Stability against breakup of charges (+2, −3, +3, −2) of masses (10, 2, 1.5, 1) in a plane

Four point charges move in a continuous plane, with H = Σ pᵢ²/2mᵢ + Σᵢ<ⱼ qᵢqⱼ/rᵢⱼ and ħ = 1. Particles 1 to 4 have charges +2, −3, +3, −2 and masses 10, 2, 1.5, 1. E is the bottom of the spectrum, at zero total momentum. Labels such as 12 name groups of particles. Is there a bound state, and by how much?

All bounds are rounded outwards (lower ones down, upper ones up), with T and the required −V rounded up. Percentages come from the printed numbers and, except the first trial function's, are rounded down.

By the HVZ theorem the continuum starts at the lowest breakup into two fragments. A trial energy proves binding only against lower bounds on those. A fragment with no attraction counts as 0, and a pair with attraction −g/r and ν = 1/mᵢ + 1/mⱼ has −2g²/ν. Triples are bounded below by a verified local energy (Barta) or by their pairs. Upper bounds come from Gaussians or from their own breakups. Rounded outwards:
12: g = 6, ν = 0.6, energy −120
14: g = 4, ν = 1.1, energy [−29.091, −29.090]
23: g = 9, ν = 7/6, energy [−138.858, −138.857]
34: g = 6, ν = 5/3, energy −43.2
123: [−164.004, −162.940], at least 17% below its pair 23
124: [−120.203, −120.000], not shown to be below its pair 12
134: [−43.260, −43.200], not shown to be below its pair 34
234: [−139.259, −138.857], not shown to be below its pair 23

The breakups are:
fragments | their charges | energy
14 + 23 | 0, 0 | [−167.949, −167.947]
12 + 34 | −1, +1 | −163.2
123 + 4 | +2, −2 | [−164.004, −162.940]
234 + 1 | −2, +2 | [−139.259, −138.857]
124 + 3 | −3, +3 | [−120.203, −120.000]
134 + 2 | +3, −3 | [−43.260, −43.200]
13 + 24 | +5, −5 | 0
The lowest is 14 + 23.

A first trial function is exp(−Σ aᵢⱼrᵢⱼ²), with a₁₂ = 1.1, a₁₄ = 21, a₂₃ = 93, a₃₄ = 0.17 and the rest zero. Its kinetic energy is Σaν ≈ (1.1 × 0.6 + 21 × 1.1 + 93 × 7/6 + 0.17 × 5/3) ≈ 132.5. Each ⟨1/r⟩ is √(2π/Ω), where Ω is the pair's resistance in a network of conductances aᵢⱼ: Ω₁₂ = 0.7884, Ω₁₃ = 0.7963, Ω₁₄ = 0.04729, Ω₂₃ = 0.01074, Ω₂₄ = 0.8231, Ω₃₄ = 0.8308. The potential energy is −6 × 2.823 + 6 × 2.809 − 4 × 11.53 − 9 × 24.19 + 6 × 2.763 − 6 × 2.750 ≈ −263.8. The total, about −131.3, is 22% short of −167.949.

Sums of such Gaussians, with every aᵢⱼ locally optimized as a random search adds terms, under a growing cap on their widths, give in ball arithmetic the upper bounds U. Margins are relative, and rounded down.
Gaussians | U | margin below −167.949 | seconds
1 | −131.9 | −21.5% | 0.02
3 | −165.6 | −1.40% | 0.06
8 | −183.7 | 9.37% | 0.2
20 | −190.813 | 13.6% | 0.7
60 | −192.749 | 14.7% | 1.9
200 | −192.962 | 14.8% | 8.3

U first passes −167.949 with eight Gaussians. The system is bound, by at least 25.0. A separate splitting of H into triples gives E ≥ −214.63, so the binding energy is at most 46.7.

In the last trial state (⟨1/r⟩ is rounded so as to raise the energy, and ⟨r⟩ is uncertified):
pairs | qᵢqⱼ | ⟨1/r⟩ | ⟨r⟩ | ⟨r⟩ of the pair alone
12 | −6 | 32.311 | 0.0680 | 0.0500
13 | +6 | 13.459 | 0.115 | –
14 | −4 | 11.704 | 0.158 | 0.138
23 | −9 | 23.203 | 0.0926 | 0.0648
24 | +6 | 9.4319 | 0.170 | –
34 | −6 | 12.291 | 0.158 | 0.139
Its potential energy is thus V ≤ −385.90, and its kinetic energy is found to be T ≤ 152.84/m₁ + 192.41/m₂ + 84.397/m₃ + 25.211/m₄. For other masses the same state, best dilated, gives E ≤ −V²/(4T). That proves binding if it's below each breakup whose fragments don't have opposite charges, since a 1/r tail binds any that do. For example:
change | T | E ≤ | those breakups ≥ | verdict
m₁ × 0.8 | 196.79 | −189.18 | −167.31 (14 + 23) | bound
m₁ × 1.25 | 189.91 | −196.03 | −168.49 (14 + 23) | bound
m₂ × 0.8 | 217.02 | −171.54 | −154.52 (14 + 23) | bound
m₂ × 1.25 | 173.73 | −214.29 | −180.97 (14 + 23) | bound
m₃ × 0.8 | 207.04 | −179.81 | −150.60 (14 + 23) | bound
m₃ × 1.25 | 181.72 | −204.87 | −185.87 (14 + 23) | bound
m₄ × 0.8 | 199.27 | −186.83 | −162.57 (14 + 23) | bound
m₄ × 1.25 | 187.93 | −198.10 | −174.42 (14 + 23) | bound
At the original masses it's enough that −V ≥ 360.06 > √(4 × 192.97 × 167.949). The repulsions add up to at most 137.4 and can only raise thresholds, so they could all be 18% stronger.